Local energies of a spin-½ Heisenberg strip with three sites, one triangle and one pendant spin per cell

Each cell n ∈ ℤ has spins aₙ, bₙ and cₙ of length ½ (ħ = 1), and

H = Σₙ [aₙ·bₙ + aₙ·cₙ + cₙ·aₙ₊₁ + aₙ·aₙ₊₁].

Bound the ground-state energy per cell, e, by Barta's inequality with Jastrow functions.

Bounds are rounded outwards (lower ones down, upper ones up), but a fraction's decimal after ≈ is rounded to the nearest. Gaps come from the printed bounds.

No pattern of turns by π about z, repeating every one or two cells, makes all off-diagonal elements negative. So replace each by minus its size, which gives an energy e′ ≤ e. The gaps below include e − e′. The ground state is then nonnegative, so for any ψ > 0, e′ is an average of the local energy Hψ/ψ per cell over configurations, and at least its minimum. A pattern lists the sites in the order a₁, b₁, c₁, a₂, … and repeats.

For ψ = 1 the local energy is 1 on ↑↑↑, −1 on ↑↑↓, 0 on ↑↓↑, −2 on ↑↓↓ and −1.5 on ↑↑↑↓↑↑, and a search of all patterns finds nothing lower than −2.

For ψ = Πₙ u^(2 aᶻₙbᶻₙ) v^(2 bᶻₙcᶻₙ) w^(2 cᶻₙaᶻₙ₊₁), lowering aᶻₙ and raising bᶻₙ multiplies ψ by v^(2cᶻₙ) w^(−2cᶻₙ₋₁); lowering aᶻₙ and raising cᶻₙ, by u^(−2bᶻₙ) v^(2bᶻₙ) w^(−2cᶻₙ₋₁ + 2aᶻₙ₊₁); lowering cᶻₙ and raising aᶻₙ₊₁, by u^(2bᶻₙ₊₁) v^(−2bᶻₙ); lowering aᶻₙ and raising aᶻₙ₊₁, by u^(−2bᶻₙ + 2bᶻₙ₊₁) w^(−2cᶻₙ₋₁ + 2cᶻₙ) (with the values before the move).

pattern | local energy | at u = 19/25, v = 24/23, w = 24/25
↑↑↑ | 1 | 1.0000
↑↑↓ | −0.5(u⁻¹v + u⁻¹vw²) | −1.3192
↑↓↑ | 0.5 − 0.5vw⁻¹ | −0.0435
↑↓↓ | −0.5 − 0.5(v⁻¹w + uv⁻¹ + uv⁻¹w²) | −1.6598
↑↑↓↓↑↓ | −0.75 − 0.5u⁻¹v − 0.25vw⁻¹ | −1.7082
↑↑↓↓↓↑ | −0.5(u⁻²w⁻² + u⁻¹vw⁻²) | −1.6842
↑↓↓↓↑↑ | −0.5 − 0.5(v⁻¹w⁻¹ + uv⁻¹w⁻² + u²w⁻²) | −1.7076

Each piece of the local energy depends on at most six consecutive spins, so a configuration is a path through overlapping words, and the lowest is a cycle. The table shows a few, including the lowest from a search of them all, the pattern ↑↑↓↓↑↓, so e ≥ −1493/874 ≈ −1.7082.

For ψ = Πₙ u^(2 aᶻₙbᶻₙ) v^(2 (aᶻₙcᶻₙ + cᶻₙaᶻₙ₊₁)) w^(2 aᶻₙaᶻₙ₊₁) t^(2 (bᶻₙcᶻₙ + cᶻₙbᶻₙ₊₁)), lowering aᶻₙ and raising bᶻₙ multiplies ψ by v^(−2cᶻₙ₋₁ − 2cᶻₙ) w^(−2aᶻₙ₋₁ − 2aᶻₙ₊₁) t^(2cᶻₙ₋₁ + 2cᶻₙ); lowering aᶻₙ and raising cᶻₙ, by u^(−2bᶻₙ) v^(−2cᶻₙ₋₁ + 2aᶻₙ₊₁) w^(−2aᶻₙ₋₁ − 2aᶻₙ₊₁) t^(2bᶻₙ + 2bᶻₙ₊₁); lowering cᶻₙ and raising aᶻₙ₊₁, by u^(2bᶻₙ₊₁) v^(−2aᶻₙ + 2cᶻₙ₊₁) w^(2aᶻₙ + 2aᶻₙ₊₂) t^(−2bᶻₙ − 2bᶻₙ₊₁); lowering aᶻₙ and raising aᶻₙ₊₁, by u^(−2bᶻₙ + 2bᶻₙ₊₁) v^(−2cᶻₙ₋₁ + 2cᶻₙ₊₁) w^(−2aᶻₙ₋₁ + 2aᶻₙ₊₂).

pattern | local energy | at u = 17/23, v = 13/17, w = 14/17, t = 24/23
↑↑↑ | 1 | 1.0000
↑↑↓ | −u⁻¹v²w⁻²t² | −1.2702
↑↓↑ | 0.5 − 0.5v⁻²w⁻²t² | −0.8727
↑↓↓ | −0.5 − 0.5v²w⁻²t⁻² − uv²w⁻²t⁻² | −1.4813
↑↓↑↓↑↓ | −0.5 − 0.5(w² + uv⁻²w² + u²w²) | −1.4530
↑↓↑↓↓↑↓↓↑ | −0.5 − (1/3)(u⁻¹t² + u⁻¹v²t²) − (1/6)v⁻²w²t² | −1.4887

With words of ten spins, the search finds no cycle below the pattern ↑↓↑↓↓↑↓↓↑, so e ≥ −1.4887.

A matrix-product state of bond dimension 32 gives e ≤ −1.12790. Each row below optimizes one factor for every product of z components of its type and of even degree. Distances count places in the order above. The factors printed above were simplified, so a row of the same type can do better. A gap is the distance to −1.12790 as a fraction of |e| ≈ 1.12790.

products | factors | e ≥ | gap | some lowest patterns | time
pairs, distance ≤ 1 | 3 | −1.692 | 50% | ↓↑↑, ↑↑↓↓↑↓, ↑↓↑↓↓↑ | 0.02 s
pairs, distance ≤ 2 | 6 | −1.666 | 48% | ↑↓↓, ↓↑↑, ↑↑↑↓↓↓ | 0.03 s
pairs, distance ≤ 3 | 9 | −1.468 | 30% | ↑↓↓, ↓↑↑, ↑↓↑↓↑↓ | 0.07 s
pairs, distance ≤ 4 | 12 | −1.466 | 30% | ↑↓↓, ↓↑↑, ↑↑↑↓↓↓ | 0.2 s
pairs, distance ≤ 5 | 15 | −1.466 | 30% | ↑↑↑↓↓↓, ↑↑↓↓↓↑, ↑↑↓↑↓↑↓↓↑↓↑↓ | 1 s
degree ≤ 4, distance ≤ 3 | 12 | −1.460 | 29% | ↓↑↑, ↑↑↑↓↓↓, ↑↓↓↓↑↑ | 0.1 s
degree ≤ 4, distance ≤ 4 | 24 | −1.442 | 28% | ↓↑↑, ↑↑↓↓↓↑, ↑↓↑↑↓↓↓↑↓ | 1 s

So local energies and that state give −1.442 ≤ e ≤ −1.12790. The lower bound comes from the optimized factors of the row “degree ≤ 4, distance ≤ 4”, by a separate certificate that is not printed. For comparison, locally translation-invariant density matrices on eleven spins give e ≥ −1.12821 (1 s), a gap of 0.00031, which is 1013 times narrower than the 0.31410 of local energies. Altogether, with those density matrices, −1.12821 ≤ e ≤ −1.12790.